Periodic minorants for the fluxonium potential 2φ² + 10 cos φ − 5 cos 2φ

A Josephson junction shunted by an inductor, at half a flux quantum, has H = 4n² + V in units of its charging energy, with V = 2φ² + 10 cos φ − 5 cos 2φ. Here n = −i d/dφ, and φ runs over the whole line. Bound the two lowest levels, E₀ and E₁.

Bounds, including those on π² and E₁ − E₀, are rounded outwards (lower ones down, upper ones up). Gaps come from the printed numbers.

Replacing the cosines by −15 leaves an oscillator of frequency √32, so E₀ ≥ −12.18 and E₁ ≥ −6.52. To do better, take a whole number M, put z = cos(φ/M), and keep the first J of the positive terms in φ² = M²[2(1 − z) + (1/3)(1 − z)² + (4/45)(1 − z)³ + …], for |φ| ≤ πM. Neumann cuts at ±πM only lower the levels, so in each parity the lesser of the inner level and the least V outside is a lower bound. With M = 2, V > 63.4 outside, as π² > 9.8, and J = 1 gives V ≥ −40z⁴ + 60z² − 16z + 1 inside. The inner problem's lowest even and odd states ψ have the sign of a factor G, so μₜ = ∫zᵗGψ dφ are moments of a positive measure (Handy and Bessis). Write (H − E)Gh(z) = GR, with primes for d/dz. Then ∫GRψ dφ = 0 is their recursion.
For E₀, with G = 1 and μ₀ = 1:
  R = (z² − 1)h″ + zh′ + (−40z⁴ + 60z² − 16z + 1 − E)h
  −40μₜ₊₄ + 60μₜ₊₂ − 16μₜ₊₁ + [(t² + 1) − E]μₜ − t(t − 1)μₜ₋₂ = 0
  μ₄ = 0.025 − 0.025E − 0.4μ₁ + 1.5μ₂
  μ₅ = 0.05μ₁ − 0.025Eμ₁ − 0.4μ₂ + 1.5μ₃
  μ₆ = (−1 − 3E − 48μ₁ + 190μ₂ − 2Eμ₂ − 32μ₃)/80
At E = 5.8,
  h = z⁸ − 1.2z⁷ − 2z⁶ + 2.4z⁵ + 2.26z⁴ − 2.03z³ − 1.546z² + 0.78z + 0.624
  h′ = 8z⁷ − 8.4z⁶ − 12z⁵ + 12z⁴ + 9.04z³ − 6.09z² − 3.092z + 0.78
  h″ = 56z⁶ − 50.4z⁵ − 60z⁴ + 48z³ + 27.12z² − 12.18z − 3.092
  R = −40z¹² + 48z¹¹ + 140z¹⁰ − 184z⁹ − 132z⁸ + 204.16z⁷ + 40.64z⁶ − 90.28z⁵ + 0.072z⁴ + 15.01z³ − 0.9232z² − 0.768z + 0.0968
R is positive for −1 < z < 1, with minimum 0.0010 at z ≈ 0.650. As h > 0 too, the local energy E + R/h exceeds E, and E₀ > 5.8 (Barta).
For E₁, with G = sin(φ/4) and μ₀ = 1:
  R = (z² − 1)h″ + (2z + 1)h′ + (−40z⁴ + 60z² − 16z + 1.25 − E)h
  −40μₜ₊₄ + 60μₜ₊₂ − 16μₜ₊₁ + [0.25(4t² + 4t + 5) − E]μₜ + tμₜ₋₁ − t(t − 1)μₜ₋₂ = 0
  μ₄ = (5 − 4E − 64μ₁ + 240μ₂)/160
  μ₅ = (4 + 13μ₁ − 4Eμ₁ − 64μ₂ + 240μ₃)/160
  μ₆ = (−1 − 12E − 176μ₁ + 778μ₂ − 8Eμ₂ − 128μ₃)/320
At E = 6,
  h = z⁸ − 3z⁷ − 2z⁶ + 7.2z⁵ + 3z⁴ − 6.66z³ − 2.8z² + 3.04z + 1.766
  h′ = 8z⁷ − 21z⁶ − 12z⁵ + 36z⁴ + 12z³ − 19.98z² − 5.6z + 3.04
  h″ = 56z⁶ − 126z⁵ − 60z⁴ + 144z³ + 36z² − 39.96z − 5.6
  R = −40z¹² + 120z¹¹ + 140z¹⁰ − 484z⁹ − 124.75z⁸ + 584.65z⁷ + 25.3z⁶ − 273.4z⁵ + 9.67z⁴ + 46.915z³ − 2.16z² − 2.256z + 0.2515
R is positive for −1 < z < 1, with minimum 0.0063 at z ≈ 0.619. Also h > 0, so E₁ > 6.

The table has the best bounds found for other M and J too, each with an exactly checked h. Diagonalization guides the choice of M, E and the highest moment, and the times leave out the lower orders run first. The gap is from E₀'s lower bound to its best upper bound, which is given below, relative to E₁ − E₀ ≈ 0.907.

M | J | highest moment in either parity | E₀ ≥ | E₁ ≥ | gap | seconds
2 | 1 | 16 | 5.9 | 6.1 | 1.7 | 0.3
2 | 2 | 16 | 7.18 | 7.85 | 0.33 | 0.3
3 | 1 | 24 | 6.91 | 7.44 | 0.63 | 0.6
3 | 3 | 32 | 7.4745 | 8.372 | 0.0098 | 1
4 | 4 | 40 | 7.48321 | 8.39044 | 2.2×10⁻⁴ | 3
5 | 8 | 48 | 7.48340689 | 8.39085875 | 4.4×10⁻⁷ | 6

For M = 3 and J = 3 the potential is −160z⁶ + 240z⁴ + 38.4z³ − 79.2z² − 82.8z + 48.6. Moments up to z⁸, z¹², z¹⁶, z²⁰, z²⁴ and z³² give E₀ ≥ 2.6, 6.82, 7.389, 7.467, 7.4740 and 7.4745.

From above, a Gaussian of variance v, and φ times it, have the energies
  1/v + 2v + 10 exp(−0.5v) − 5 exp(−2v)
  3/v + 6v + 10(1 − v) exp(−0.5v) − 5(1 − 4v) exp(−2v)

oscillator states of each parity | v | E₀ ≤ | E₁ ≤
1 | 1.4 | 8.18 | 9.96
4 | 1 | 7.538 | 8.60
12 | 0.4 | 7.48340730 | 8.39085903
45 | 0.3 | 7.48340729 | 8.39085900

So the best bounds put the transition energy E₁ − E₀ in [0.90745146, 0.90745211].